Bounds on the lowest ²Σ⁺ and ⁴Σ⁺ levels of He₃H⁴⁺ (line, R = 1.25 bohr)

Three electrons move in the continuum around fixed nuclei: He(1), He(2), He(3) and H lie on a line in that order, with spacing R, where R = 1.25. In atomic units Ĥ = h₁ + h₂ + h₃ + 1/r₁₂ + 1/r₁₃ + 1/r₂₃, with h = −∇²/2 − 2/r_He(1) − 2/r_He(2) − 2/r_He(3) − 1/r_H. Energies omit the nuclear repulsion, 2/1.25 + 2·4/1.25 + 2/2.5 + 4/2.5 + 2/3.75 ≈ 10.933. The point group is C∞v, of whose rotations about the z axis only multiples of 45° are used to sort the states. In each of the sectors ²Σ⁺ (totally symmetric) and ⁴Σ⁺, the levels are E₀ ≤ E₁ ≤ …, with each multiplet counted once. Enclose E₀.

Bounds are rounded outwards (lower ones and ρ down, upper ones up). Percentage gaps come from the printed numbers.

The simplest bound unites the centres. With the hydrogen-like g_A = −∇²/2 − 7/r_A, h = (2/7)g_He(1) + (2/7)g_He(2) + (2/7)g_He(3) + (1/7)g_H, so dropping the repulsion and filling each g's shells gives at least −55.125 for doublets (1s² 2s) and −36.75 for quartets (1s 2s 2p). The states of h below −1.17 are counted by the eigenvalues above 1 of its Birman–Schwinger kernel. Expanding that in 2024 Sturmians, with a bound on the rest, shows that eigenvalue number 29 is at most 0.985, so there are only 28: 10×σ + 5×π + 3×δ + φ. Gaussian orbitals |i⟩ approximate those, and 5×σ + 3×π + δ more allow for correlation. Bounds on their residuals prove h ≥ Σ eᵢ|i⟩⟨i| − 1.17(1 − P), where P projects on all 41. These are the main ones used below, with their radius about the centre of charge, their mean inverse distance from each kind of centre (which shows where they sit) and their e:

orbital | √⟨r²⟩ | ⟨1/r_He(1)⟩ | ⟨1/r_He(2)⟩ | ⟨1/r_He(3)⟩ | ⟨1/r_H⟩ | e
1σ | 0.934 | 0.81 | 1.78 | 1.13 | 0.47 | −5.789
2σ | 1.35 | 1.07 | 0.93 | 1.46 | 0.60 | −4.874
3σ | 1.58 | 1.47 | 1.19 | 0.84 | 0.50 | −3.972
1π | 1.52 | 0.57 | 0.83 | 0.69 | 0.43 | −3.090
4σ | 2.2 | 0.40 | 0.57 | 0.90 | 1.23 | −2.721
5σ | 2.0 | 0.51 | 0.70 | 0.57 | 0.40 | −2.472
1δ | 2.3 | 0.42 | 0.51 | 0.47 | 0.35 | −1.930
6σ | 2.9 | 0.65 | 0.47 | 0.38 | 0.36 | −1.905
1φ | 3.3 | 0.31 | 0.35 | 0.33 | 0.28 | −1.282

Without repulsion a configuration has its bare energy, the sum of its e. Bazley's projection restores part of the repulsion: by Cauchy–Schwarz, 1/r₁₂ is at least the operator that is (Q r₁₂ Q)⁻¹ on a set Q of orbital pairs and 0 elsewhere. One use of it is to split Ĥ into pairs, as half the sum of hᵢ + hⱼ + 2/rᵢⱼ. Each term is then above −9.500 (³Σ⁺) as a triplet and −9.795 (¹Σ⁺) as a singlet. That gives (3/4)(−9.500 − 9.795) ≥ −14.472 for doublets, which have on average 3/2 pairs of each kind, and (3/2)(−9.500) ≥ −14.250 for quartets, whose three pairs are all triplets. With the three projected repulsions kept together, a state with an electron outside P is only known to lie above the other two electrons' bound plus that electron's −1.17. That is a ceiling on the bounds, at −10.599 − 1.17 = −11.769 for doublets and −10.060 − 1.17 = −11.230 for quartets. With all pairs in Q, the sectors with the lowest bounds are:

sector | lowest configuration | bare | configurations | E₀ ≥
²Σ⁺ | (1σ)² 2σ | −5.789 − 5.789 − 4.874 = −16.452 | 2659 | −14.096
²Π | (1σ)² 1π | −5.789 − 5.789 − 3.090 = −14.668 | 3768 | −12.447
²Δ | (1σ)² 1δ | −5.789 − 5.789 − 1.930 = −13.508 | 2847 | ceiling
²Φ | (1σ)² 1φ | −5.789 − 5.789 − 1.282 = −12.860 | 1962 | ceiling
²Σ⁻ | 1σ (1π)² | −5.789 − 3.090 − 3.090 = −11.969 | 1539 | ceiling
⁴Σ⁺ | 1σ 2σ 3σ | −5.789 − 4.874 − 3.972 = −14.635 | 1109 | −12.854
⁴Π | 1σ 2σ 1π | −5.789 − 4.874 − 3.090 = −13.753 | 1780 | −11.977
⁴Δ | 1σ 2σ 1δ | −5.789 − 4.874 − 1.930 = −12.593 | 1312 | ceiling
⁴Σ⁻ | 1σ (1π)² | −5.789 − 3.090 − 3.090 = −11.969 | 849 | ceiling
⁴Φ | 1σ 2σ 1φ | −5.789 − 4.874 − 1.282 = −11.945 | 905 | ceiling

The next bare energies in ²Σ⁺ are (1σ)² 3σ at −15.550, 1σ (2σ)² at −15.537 and 1σ 2σ 3σ at −14.635. The next bare energies in ⁴Σ⁺ are 1σ 2σ 4σ at −13.384, 1σ 2σ 5σ at −13.135 and 1σ 2σ 6σ at −12.568. With Q limited to pairs of the lowest orbitals (53 s in all), the ceiling and the first two levels' bounds are:

orbitals | ²Σ⁺ ceiling | E₀ ≥ | E₁ ≥ | ⁴Σ⁺ ceiling | E₀ ≥ | E₁ ≥
2 | −11.867 | −14.670 | −14.300 | −11.284 | −14.087 | −12.836
3 | −11.835 | −14.240 | −13.588 | −11.257 | −12.982 | −12.809
5 | −11.828 | −14.233 | −13.585 | −11.257 | −12.982 | −12.809
7 | −11.814 | −14.196 | −13.546 | −11.248 | −12.943 | −11.984
12 | −11.812 | −14.185 | −13.534 | −11.245 | −12.934 | −11.888
18 | −11.805 | −14.173 | −13.522 | −11.243 | −12.916 | −11.875
28 | −11.803 | −14.164 | −13.511 | −11.240 | −12.904 | −11.859
34 | −11.788 | −14.136 | −13.484 | −11.236 | −12.878 | −11.846
41 | −11.769 | −14.096 | −13.447 | −11.230 | −12.854 | −11.817

For a normalized ψ of K symmetrized correlated Gaussians, λ = ⟨Ĥ⟩ is an upper bound and r = (Ĥ − λ)ψ is the residual. If λ < ρ ≤ E₁, then (Ĥ − E₀)(Ĥ − ρ) ≥ 0, which gives Temple's E₀ ≥ λ − ‖r‖²/(ρ − λ). Even with half its kinetic energy, h is certified to stay above −8.4. So with T the electrons' kinetic energy and any s > 0, Ĥ + c ≥ (T + s)/2 for c = 25.2 + s/2. Dividing the product by Ĥ + c discounts the residual's short wavelengths, and gives the weighted bound E₀ ≥ λ − μ(ρ + c)/(ρ − λ) for a certified μ ≥ 2⟨r|(T + s)⁻¹|r⟩. Both norms are rounded up far enough to cover the rounding of λ.

²Σ⁺ has ρ = −13.447, s = 5 and c = 27.7:

K | λ | ‖r‖² | μ | Temple's bound | weighted bound | seconds
4 | −13.561 | 15.0 | 0.460 | −145.2 | −71.074 | 0.3
8 | −13.774 | 12.6 | 0.315 | −52.4 | −27.504 | 0.8
16 | −13.897 | 10.5 | 0.180 | −37.3 | −19.599 | 1.7
32 | −13.966 | 7.52 | 0.0768 | −28.5 | −16.076 | 4.9
64 | −13.996 | 4.65 | 0.0280 | −22.47 | −14.723 | 16
128 | −14.007 | 2.81 | 0.00851 | −19.03 | −14.224 | 59
256 | −14.0102 | 1.49 | 0.00215 | −16.66 | −14.0647 | 220

In the last row ρ − λ = 0.5632, so the weighted bound subtracts 0.00215·14.253/0.5632 ≤ 0.0545.

⁴Σ⁺ has ρ = −11.817, s = 5 and c = 27.7:

K | λ | ‖r‖² | μ | Temple's bound | weighted bound | seconds
4 | −12.548 | 16.2 | 0.359 | −34.8 | −20.349 | 0.3
8 | −12.674 | 11.1 | 0.176 | −25.7 | −15.936 | 0.8
16 | −12.756 | 9.07 | 0.0898 | −22.42 | −14.275 | 2.1
32 | −12.792 | 6.08 | 0.0376 | −19.03 | −13.405 | 4.7
64 | −12.807 | 3.35 | 0.0117 | −16.20 | −12.995 | 16
128 | −12.8122 | 1.91 | 0.00308 | −14.74 | −12.8614 | 58
256 | −12.8133 | 0.940 | 0.000733 | −13.757 | −12.8250 | 210

In the last row ρ − λ = 0.9963, so the weighted bound subtracts 0.000733·15.883/0.9963 ≤ 0.0117.

Here are the lower bounds together. In brackets is each one's gap to the best upper bound, relative to the ionization energy (the ion's ground energy, from a separate trial function, less this level's upper bound: −10.549 + 14.010 = 3.461 for ²Σ⁺) and the mean electron repulsion (1.742 for ⁴Σ⁺).

method | ²Σ⁺ | ⁴Σ⁺
united centres | −55.125 (1188%) | −36.75 (1374%)
bare | −16.452 (71%) | −14.635 (105%)
pairs | −14.472 (13%) | −14.250 (82%)
Bazley, 41 orbitals | −14.096 (2.5%) | −12.854 (2.3%)
Temple | −16.66 (77%) | −13.757 (54%)
weighted | −14.0647 (1.6%) | −12.8250 (0.67%)
E₀ ∈ | [−14.0647, −14.0102] | [−12.8250, −12.8133]

⁴Σ⁺ − ²Σ⁺ is in [1.1852, 1.2514], and the first row whose bound on ⁴Σ⁺ proves that order is "Bazley, 41 orbitals". Adding at least 10.933 for the centres puts ²Σ⁺ above −3.132, at least 2.868 above separated ground-state He⁺ + He⁺ + He⁺ + H⁺ (−2 − 2 − 2 = −6). Adding at least 10.933 for the centres puts ⁴Σ⁺ above −1.892, at least 4.108 above separated ground-state He⁺ + He⁺ + He⁺ + H⁺. The lowest doublet is ²Σ⁺, as the same methods give ²Π ≥ −12.447 and at least −11.769 in every other sector. The lowest quartet is ⁴Σ⁺, as the same methods give ⁴Π ≥ −11.977 and at least −11.230 in every other sector. The last trial functions have these means, which are not bounds (Σ runs over the electrons or their pairs, and equivalent centres are averaged):

state | kinetic energy | r₁₂ | Σ1/rᵢⱼ | Σ1/r_He(1) | Σ1/r_He(2) | Σ1/r_He(3) | Σ1/r_H
²Σ⁺ | 6.037 | 1.75 | 2.207 | 2.949 | 3.886 | 3.507 | 1.571
⁴Σ⁺ | 7.598 | 2.07 | 1.742 | 3.262 | 3.700 | 3.283 | 1.664